At which order in the interaction does each density-matrix bound fail? Quinoxaline (C₈H₆N₂), (8e, 8o)

The model geometry is planar C2v, with these bond lengths in Å: C1–C2 1.41; C1–C8, C2–C3 1.37; C3–C4, C7–C8 1.41; C4–N1, C7–N2 1.35; C4–C7 1.42; C5–N1, C6–N2 1.30; C5–C6 1.41; C1–H1, C2–H2 1.08; C3–H3, C8–H6 1.08; C5–H4, C6–H5 1.08. Angles: C7–C4–C3 119°, N1–C4–C3 120°, H3–C3–C4 118°, H2–C2–C3 120°, H4–C5–N1 117°. H is the Coulomb Hamiltonian of 8 electrons in the 8 active orbitals of a ¹A₁ CASSCF/6-31G solution, with 30 inner orbitals (16 a₁, 1 b₁, 13 b₂) kept full. The orbitals listed are the canonical Hartree–Fock orbitals of this H. This finite model is defined by its integrals in double precision, and its lower bounds say nothing about the continuum.

Orbitals (C2v labels; main atomic weights):
1 (b₁): π(C–N, C–C); N 2p 38%, C5/C6 2p 37%
2 (a₂): π(C–N); N 2p 55%, C4/C7 2p 18%
3 (b₁): π(C5–C6, C4–C7); C4/C7 2p 51%, C5/C6 2p 37%
4 (a₂): π(C2–C3, C1–C8); C3/C8 2p 57%, C1/C2 2p 19%
5 (b₁): π*(C–C, C–N); N 2p 37%, C3/C8 2p 29%, C5/C6 2p 20%
6 (a₂): π*(C5–C6, C4–C7); C4/C7 2p 47%, C5/C6 2p 39%
7 (b₁): π*(C–C, C–N); C3/C8 2p 39%, N 2p 24%, C4/C7 2p 21%
8 (a₂): π*(C–N, C–C); C5/C6 2p 38%, N 2p 31%

The determinant Φ with occupations |22220000⟩ lies at −415.1581 hartree. E is H's lowest singlet eigenvalue, in millihartree (mEh) from there, and −E will be called the correlation energy. Now let F be Φ's Fock operator and H(λ) = F + λ(H − F), with integrals again in double precision. E(λ) is its lowest singlet eigenvalue minus ⟨Φ|H(λ)|Φ⟩. How do the lower bounds on E(λ)/λ² depend on λ?

Energy bounds are rounded outwards (lower ones down, upper ones up). The gaps and percentages that follow come from the printed numbers.

⟨H⟩ is linear in the one- and two-electron density matrices (the moments), so its minimum under conditions that every state obeys is a lower bound, here certified in interval arithmetic. The minimizing moments are called the optimum. With annihilators a, occupations n = a†a and their total N, ⟨B†B⟩ ≥ 0 for any linear combination B of monomials aa (D), a†a† (Q) or a†a (G). For aaa (T1) or a†aa (T2), the three-electron terms cancel in ⟨B†B + BB†⟩ ≥ 0. The moments are spin-invariant, and obey the sum rules ⟨X(N − 8)⟩ = ⟨XS_z⟩ = 0 for X = 1 or a†a.

The orbital energies are −573, −461, −364, −324, 91, 157, 208, 384 mEh. As λ → 0, E/λ² tends to the MP2 energy. In it, moving electrons i,j → a,b gives −c(x² + y² − xy)/Δ, with the repulsion integrals x = (i,a|j,b) and y = (i,b|j,a), the rise Δ in orbital energies, and c = 1, 2 or 4 orderings of the indices. The largest terms are:
3,4 → 5,6: (3,5|4,6) = −25 and (3,6|4,5) = 16, so −4×(25² + 16² + 25×16)/936 = −5.5
3,3 → 6,6: (3,6|3,6) = 67, so −67²/1042 = −4.3
2,4 → 5,7: (2,5|4,7) = 30 and (2,7|4,5) = 35, so −4×(30² + 35² − 30×35)/1084 = −4.0
2,3 → 6,7: (2,6|3,7) = −31 and (2,7|3,6) = 5, so −4×(31² + 5² + 31×5)/1190 = −3.8
1,2 → 5,8: (1,5|2,8) = 39 and (1,8|2,5) = 34, so −4×(39² + 34² − 39×34)/1509 = −3.6
4,4 → 5,5: (4,5|4,5) = 50, so −50²/830 = −3.0
1,3 → 6,8: (1,6|3,8) = 37 and (1,8|3,6) = 25, so −4×(37² + 25² − 37×25)/1478 = −2.9
From unrounded integrals, all terms add up to −61.94 (uncertified).

Bounds on E/λ², from above by the numerically exact full-CI state Ψ, with each gap as a share of that correlation energy. Pauli caps each spin orbital at one electron, and – was not solved. At λ = 2, the lowest state is no longer one that resembles Φ.
λ | weight of Φ | upper | D+Pauli | DQ | DG | DQG | DQG+T1 | DQG+T1+T2
1/32 | 0.99995 | −62.65 | −51345 (81855%) | −282 (350%) | −78.14 (25%) | −75.00 (20%) | −65.06 (3.8%) | –
1/16 | 0.99978 | −63.39 | −25879 (40725%) | −280 (342%) | −79.07 (25%) | −75.85 (20%) | −65.79 (3.8%) | –
1/8 | 0.9991 | −64.9315 | −13145 (20144%) | −277 (327%) | −81.04 (25%) | −77.64 (20%) | −67.33 (3.7%) | −64.9356 (0.0063%)
1/4 | 0.9960 | −68.3092 | −6779 (9824%) | −273 (300%) | −85.38 (25%) | −81.60 (19%) | −70.80 (3.6%) | −68.3273 (0.026%)
1/2 | 0.9797 | −76.6301 | −3590 (4585%) | −269.3 (251%) | −95.98 (25%) | −91.50 (19%) | −79.67 (4.0%) | −76.7336 (0.14%)
1 | 0.847 | −105.072 | −1971 (1776%) | −803 (664%) | −129.6 (23%) | −124.98 (19%) | −111.32 (5.9%) | −106.026 (0.91%)
2 | 0.001 | −250.303 | −1233 (393%) | −1042 (316%) | −256.37 (2.4%) | −255.90 (2.2%) | −251.173 (0.35%) | −250.707 (0.16%)
−1/2 | 0.9903 | −52.7329 | −5328 (10004%) | −363 (588%) | −66.55 (26%) | −64.32 (22%) | −55.93 (6.1%) | −52.7854 (0.10%)
−1 | 0.970 | −46.316 | −3061 (6509%) | −1486 (3108%) | −60.44 (30%) | −58.69 (27%) | −50.71 (9.5%) | −46.558 (0.52%)
seconds at λ = 1 | – | – | 0.1 | 0.1 | 0.1 | 0.2 | 0.4 | 3.5

If a gap in E goes as λᵖ, then doubling λ multiplies the gap in E/λ² by 2ᵖ⁻².
conditions | λ | p
D+Pauli | 1/32 to 1/16 | 2 + log₂(25815.61/51282.35) = 1.0
DQ | 1/32 to 1/16 | 2 + log₂(216.61/219.35) = 2.0
DG | 1/32 to 1/16 | 2 + log₂(15.68/15.49) = 2.0
DQG | 1/32 to 1/16 | 2 + log₂(12.46/12.35) = 2.0
DQG+T1 | 1/32 to 1/16 | 2 + log₂(2.40/2.41) = 2.0
DQG+T1+T2 | 1/8 to 1/4 | 2 + log₂(0.0181/0.0041) = 4.1
To judge by these couplings: D+Pauli fails already at first order; DQ, DG, DQG and DQG+T1 get the second-order (MP2) term wrong; DQG+T1+T2 has an error that falls much faster than λ².

An eigenvalue is the least value of a condition's mean square over B with coefficients of norm 1. These are uncertified, like the moments below (– if above −10⁻⁵).
λ | 1/8 | 1/4 | 1/2 | 1 | 2 | −1/2 | −1
G at the DQ optimum | −0.013 | −0.048 | −0.17 | −3.0 | −3.0 | −0.27 | −3.0
T1 at the DQG optimum | −0.00012 | −0.00053 | −0.0024 | −0.016 | −0.19 | −0.0014 | −0.0047
T2 at the DQG optimum | −0.00021 | −0.00089 | −0.0042 | −0.022 | −0.27 | −0.0022 | −0.0072

At λ = 1/4, the DQ optimum violates G, for example on orbitals 2 [π(C–N)] and 3 [π(C5–C6, C4–C7)]. Take B₁ = a†₂↑a₃↑ and B₂ = a†₃↓a₂↓.
rounded mean of | Ψ | DQ
B₁†B₁ = (1−n₂↑)n₃↑ = n₃↑ − n₂↑n₃↑ | 0.001 | −0.001
B₂†B₂ = n₂↓(1−n₃↓) = n₂↓ − n₂↓n₃↓ | 0.001 | −0.001
B₁†B₂ = a†₃↑a₂↑a†₃↓a₂↓ = a†₃↑a†₃↓a₂↓a₂↑ | 0.000 | 0.004
The last column's −0.001 for B₁ is already impossible, and the cross term makes it worse. For B = B₁ − B₂, ⟨B†B⟩ = −0.001 − 0.001 − 2×0.004 = −0.010, against 0.002 in Ψ.

At λ = 1/4, the DQG optimum violates T1, for example on orbitals 2 [π(C–N)], 4 [π(C2–C3, C1–C8)], 5 [π*(C–C, C–N)], 6 [π*(C5–C6, C4–C7)] and 7 [π*(C–C, C–N)]. Take B₁ = a₇↓a₆↑a₄↑, B₂ = a₆↑a₅↓a₄↑ and B₃ = a₆↑a₅↓a₂↑ (braces are anticommutators).
rounded mean of | Ψ | DQG
{B₁†, B₁} = n₄↑n₆↑n₇↓ + (1−n₄↑)(1−n₆↑)(1−n₇↓) = 1 − n₄↑ − n₆↑ − n₇↓ + n₄↑n₆↑ + n₄↑n₇↓ + n₆↑n₇↓ | 0.00065 | 0.00056
{B₂†, B₂} = n₄↑n₅↓n₆↑ + (1−n₄↑)(1−n₅↓)(1−n₆↑) | 0.00051 | 0.00055
{B₃†, B₃} = n₂↑n₅↓n₆↑ + (1−n₂↑)(1−n₅↓)(1−n₆↑) | 0.00048 | 0.00021
{B₁†, B₂} = −[n₄↑n₆↑ − (1−n₄↑)(1−n₆↑)]a†₇↓a₅↓ = (1 − n₄↑ − n₆↑)a†₇↓a₅↓ | 0.00023 | 0.00028
{B₁†, B₃} = −[n₆↑ + (1−n₆↑)]a†₄↑a†₇↓a₅↓a₂↑ = −a†₄↑a†₇↓a₅↓a₂↑ | 0.00034 | 0.00037
{B₂†, B₃} = [n₅↓n₆↑ − (1−n₅↓)(1−n₆↑)]a†₄↑a₂↑ = −(1 − n₅↓ − n₆↑)a†₄↑a₂↑ | −0.00004 | −0.00016
For B = B₁ − B₂ − B₃, the last column gives ⟨B†B + BB†⟩ = 0.00056 + 0.00055 + 0.00021 − 2×0.00028 − 2×0.00037 − 2×0.00016 = −0.00030, against 0.00042 in Ψ.

At λ = 1/4, the DQG optimum violates T2, for example on orbitals 3 [π(C5–C6, C4–C7)] and 5, 7 [π*(C–C, C–N)]. Take B₁ = a†₇↓a₅↑a₃↑ and B₂ = a†₅↓a₇↑a₃↑.
rounded mean of | Ψ | DQG
{B₁†, B₁} = n₃↑n₅↑(1−n₇↓) + (1−n₃↑)(1−n₅↑)n₇↓ = n₇↓ + n₃↑n₅↑ − n₃↑n₇↓ − n₅↑n₇↓ | 0.00085 | 0.00064
{B₂†, B₂} = n₃↑(1−n₅↓)n₇↑ + (1−n₃↑)n₅↓(1−n₇↑) | 0.00048 | 0.00016
{B₁†, B₂} = −[n₃↑ + (1−n₃↑)]a†₅↑a†₅↓a₇↓a₇↑ = −a†₅↑a†₅↓a₇↓a₇↑ | −0.00042 | −0.00047
In the last column the cross term's size exceeds the Cauchy–Schwarz limit √(0.00064×0.00016) = 0.00032. For B = B₁ + 2B₂, ⟨B†B + BB†⟩ = 0.00064 + 4×0.00016 − 4×0.00047 = −0.00060, against 0.00109 in Ψ.

At λ = 2, the DQ optimum violates G, for example on orbitals 2 [π(C–N)] and 7 [π*(C–C, C–N)]. For B = a†₂↑a₇↑, B†B = (1−n₂↑)n₇↑ = n₇↑ − n₂↑n₇↑ has the mean 0.238 in Ψ, but −0.827 in that optimum.

At λ = −1, the DG optimum violates Q, for example on orbitals 3 [π(C5–C6, C4–C7)], 5 [π*(C–C, C–N)], 6 [π*(C5–C6, C4–C7)] and 7 [π*(C–C, C–N)]. Take B₁ = a†₇↑a†₇↓, B₂ = a†₆↑a†₆↓, B₃ = a†₅↑a†₅↓ and B₄ = a†₃↑a†₃↓.
rounded mean of | Ψ | DG
B₁†B₁ = (1−n₇↑)(1−n₇↓) = 1 − n₇↑ − n₇↓ + n₇↑n₇↓ | 0.9899 | 0.9861
B₂†B₂ = (1−n₆↑)(1−n₆↓) = 1 − n₆↑ − n₆↓ + n₆↑n₆↓ | 0.9860 | 0.9822
B₃†B₃ = (1−n₅↑)(1−n₅↓) = 1 − n₅↑ − n₅↓ + n₅↑n₅↓ | 0.9832 | 0.9801
B₄†B₄ = (1−n₃↑)(1−n₃↓) = 1 − n₃↑ − n₃↓ + n₃↑n₃↓ | 0.0052 | 0.0054
B₁†B₂ = a₇↓a₇↑a†₆↑a†₆↓ = a†₆↑a†₆↓a₇↓a₇↑ | 0.0033 | 0.0043
B₁†B₃ = a₇↓a₇↑a†₅↑a†₅↓ = a†₅↑a†₅↓a₇↓a₇↑ | 0.0034 | 0.0039
B₁†B₄ = a₇↓a₇↑a†₃↑a†₃↓ = a†₃↑a†₃↓a₇↓a₇↑ | 0.0284 | 0.0414
B₂†B₃ = a₆↓a₆↑a†₅↑a†₅↓ = a†₅↑a†₅↓a₆↓a₆↑ | 0.0045 | 0.0060
B₂†B₄ = a₆↓a₆↑a†₃↑a†₃↓ = a†₃↑a†₃↓a₆↓a₆↑ | 0.0475 | 0.0546
B₃†B₄ = a₅↓a₅↑a†₃↑a†₃↓ = a†₃↑a†₃↓a₅↓a₅↑ | 0.0360 | 0.0448
For B = B₁ + B₂ + B₃ − 17B₄, the last column gives ⟨B†B⟩ = 0.9861 + 0.9822 + 0.9801 + 289×0.0054 + 2×0.0043 + 2×0.0039 − 34×0.0414 + 2×0.0060 − 34×0.0546 − 34×0.0448 = −0.2498, against 0.6797 in Ψ.

The DQ gap is 28 times the DG gap with repulsion (λ = 1), and 102 times it with attraction (λ = −1).